A particle in a polyomino of 20 squares

A B · · · ·
C D E · · ·
F G H I · J
K L M N O P
Q R S T · ·

A to T are unit squares. Bound the lowest eigenvalue λ of the continuum −∇² in the lettered region, with ψ = 0 on its walls. Where is the coarse lower bound's slack?

Bounds are rounded outwards (lower ones down, upper ones up). Gaps come from the printed bounds.

Enlarging the region lowers λ, so the enclosing 6×5 box gives λ ≥ π²(1/36 + 1/25) ≥ 0.6689. Rounding it into a disc of the same area 20 also lowers it (Faber–Krahn), so λ ≥ 2.4048²π/20 ≥ 0.9084. Along a wall-to-wall chord of length ℓ, the kinetic energy is at least π²/ℓ² per unit probability. Summed over the axis-parallel chords through a point, 1/ℓ² is 1/36 + 1/25 = 61/900 in K and L; 1/36 + 1/16 = 13/144 in M; 1/25 + 1/16 = 41/400 in F, G, Q and R; 1/16 + 1/16 = 1/8 in H and S; 1/36 + 1/9 = 5/36 in N; 1/25 + 1/9 = 34/225 in C and D; and no less in A, B, E, I, J, O, P and T. So λ ≥ 61π²/900 ≥ 0.6689.

The inscribed 3×4 rectangle CDEFGHKLMQRS gives λ ≤ 25π²/144 ≤ 1.714. A better trial state mixes the normalized ground states of three rectangles, each extended by zero: u₁ on CDEFGHKLMQRS (3×4, level 1.714), u₂ on FGHIKLMNQRST (4×3, level 1.714) and u₃ on ABCDFGKLQR (2×5, level 2.863). Where they overlap, (∫uᵢuⱼ, ∫∇uᵢ·∇uⱼ) is (0.794, 0.980) for u₁u₂; (0.753, 1.13) for u₁u₃; (0.439, 0.445) for u₂u₃. These are rounded to the safe side, and ψ = 9u₁ + 10u₂ + 2u₃ has ∫ψ² ≥ 372.588 and ∫|∇ψ|² ≤ 556.566, so λ ≤ 1.494.

Hersch's method gives each shared edge its own number p, and adds p∫ψ² over that edge to the energy on one side and −p∫ψ² on the other, which changes nothing in total. Each square then separates into intervals with these Robin coefficients at their ends (∞ at walls), and λ is at least the lowest square's level. The table gives each interval's two coefficients and its ground state, with rounded constants and coordinates measured within the square, and adds up the exact levels, each rounded down.

square | x ends: ground state | y ends: ground state | level ≥
A | (∞, −0.57): sin(1.09x) | (−0.98, ∞): sin(0.244(1−y)) | 1.184 + 0.059 = 1.243
B | (0.57, ∞): sin(1.87(1−x)) | (−1.66, ∞): sinh(1.50(1−y)) | 3.486 − 2.261 = 1.225
C | (∞, −0.6): sin(1.05x) | (−0.41, 0.98): sin(0.376(1−y) + 0.37) | 1.108 + 0.141 = 1.249
D | (0.6, 0.53): cos(1.02x − 0.53) | (−0.52, 1.66): sin(0.447(1−y) + 0.26) | 1.030 + 0.199 = 1.229
E | (−0.53, ∞): sin(1.13(1−x)) | (−1.02, ∞): sinh(0.245(1−y)) | 1.284 − 0.061 = 1.223
F | (∞, −0.72): sin(0.891x) | (0.07, 0.41): cos(0.661y − 0.11) | 0.794 + 0.436 = 1.230
G | (0.72, 0.15): cos(0.865x − 0.69) | (0.03, 0.52): cos(0.690y − 0.043) | 0.749 + 0.475 = 1.224
H | (−0.15, 1.14): cos(0.781x + 0.19) | (−0.1, 1.02): cos(0.787y + 0.13) | 0.609 + 0.619 = 1.228
I | (−1.14, ∞): sinh(0.657(1−x)) | (−0.37, ∞): sin(1.29(1−y)) | −0.432 + 1.668 = 1.236
J | (∞, ∞): sin(πx) | (−2.95, ∞): sinh(2.93(1−y)) | 9.869 − 8.605 = 1.264
K | (∞, −0.76): sin(0.828x) | (0.8, −0.07): cos(0.734y − 0.83) | 0.686 + 0.538 = 1.224
L | (0.76, 0.04): cos(0.806x − 0.76) | (0.78, −0.03): cos(0.759y − 0.80) | 0.649 + 0.576 = 1.225
M | (−0.04, 0.7): cos(0.717x + 0.056) | (0.75, 0.1): cos(0.844y − 0.73) | 0.514 + 0.712 = 1.226
N | (−0.7, 2.93): sin(0.320(1−x) + 0.11) | (0.94, 0.37): cos(1.06y − 0.73) | 0.102 + 1.125 = 1.227
O | (−2.93, 2.24): cosh(2.93(1−x) + 1.0) | (∞, ∞): sin(πy) | −8.598 + 9.869 = 1.271
P | (−2.24, ∞): sinh(2.18(1−x)) | (∞, 2.95): sin(2.45y) | −4.770 + 5.996 = 1.226
Q | (∞, −0.77): sin(0.812x) | (∞, −0.8): sin(0.759y) | 0.659 + 0.576 = 1.235
R | (0.77, −0.01): cos(0.771x − 0.78) | (∞, −0.78): sin(0.795y) | 0.595 + 0.631 = 1.226
S | (0.01, 0.62): cos(0.723x − 0.014) | (∞, −0.75): sin(0.845y) | 0.522 + 0.713 = 1.235
T | (−0.62, ∞): sin(1.03(1−x)) | (∞, −0.94): sin(0.422y) | 1.057 + 0.177 = 1.234

Hence λ ≥ 1.223, set by E. Subdividing tightens this. Each row below uses the optimal p on its grid for the lower bound, and Rayleigh–Ritz with piecewise biquadratic functions for the upper one. Graded parts grow as 1:3:5:… from both ends.

parts per side | numbers p | functions | lower | upper | gap/upper | time
1 | 28 | 57 | 1.228 | 1.290 | 4.8% | 8 ms
2 equal | 136 | 273 | 1.253 | 1.284 | 2.4% | 20 ms
4 equal | 592 | 1185 | 1.267 | 1.282 | 1.2% | 60 ms
8 equal | 2464 | 4929 | 1.2741 | 1.2803 | 0.48% | 0.2 s
8 graded | 2464 | 4929 | 1.2764 | 1.2798 | 0.27% | 0.3 s
16 graded | 10048 | 20097 | 1.27872 | 1.27965 | 0.073% | 1.2 s

The certificate's 1.223 closes 85% of the gap between Faber–Krahn's 0.9084 and the upper bound 1.27965.

With undivided squares, the best p makes all 20 levels equal, and their Lagrange multipliers act as probabilities. On the best trial state the 20 inequalities have a total slack of 1.27965 − 1.228 ≈ 0.052. The shares, uncertified, are:

square | multiplier | trial probability | slack
G | 17.7% | 18.1% | 2.8%
L | 16.4% | 17.9% | 0.6%
M | 16.0% | 16.3% | 1.8%
H | 13.6% | 12.6% | 40.1%
D | 6.8% | 5.9% | 19.7%
F | 4.5% | 4.7% | 0.3%
K | 3.8% | 4.3% | 0.1%
R | 3.6% | 4.1% | 0.1%
S | 3.8% | 4.0% | 0.3%
N | 4.6% | 3.9% | 13.0%
C | 2.2% | 2.0% | 0.7%
E | 2.3% | 2.0% | 8.8%
I | 2.0% | 1.7% | 7.0%
T | 1.0% | 0.9% | 0.9%
Q | 0.8% | 0.9% | <0.1%
B | 0.5% | 0.4% | 2.5%
O | 0.1% | 0.1% | 1.1%
the other three together | 0.3% | 0.2% | 0.2%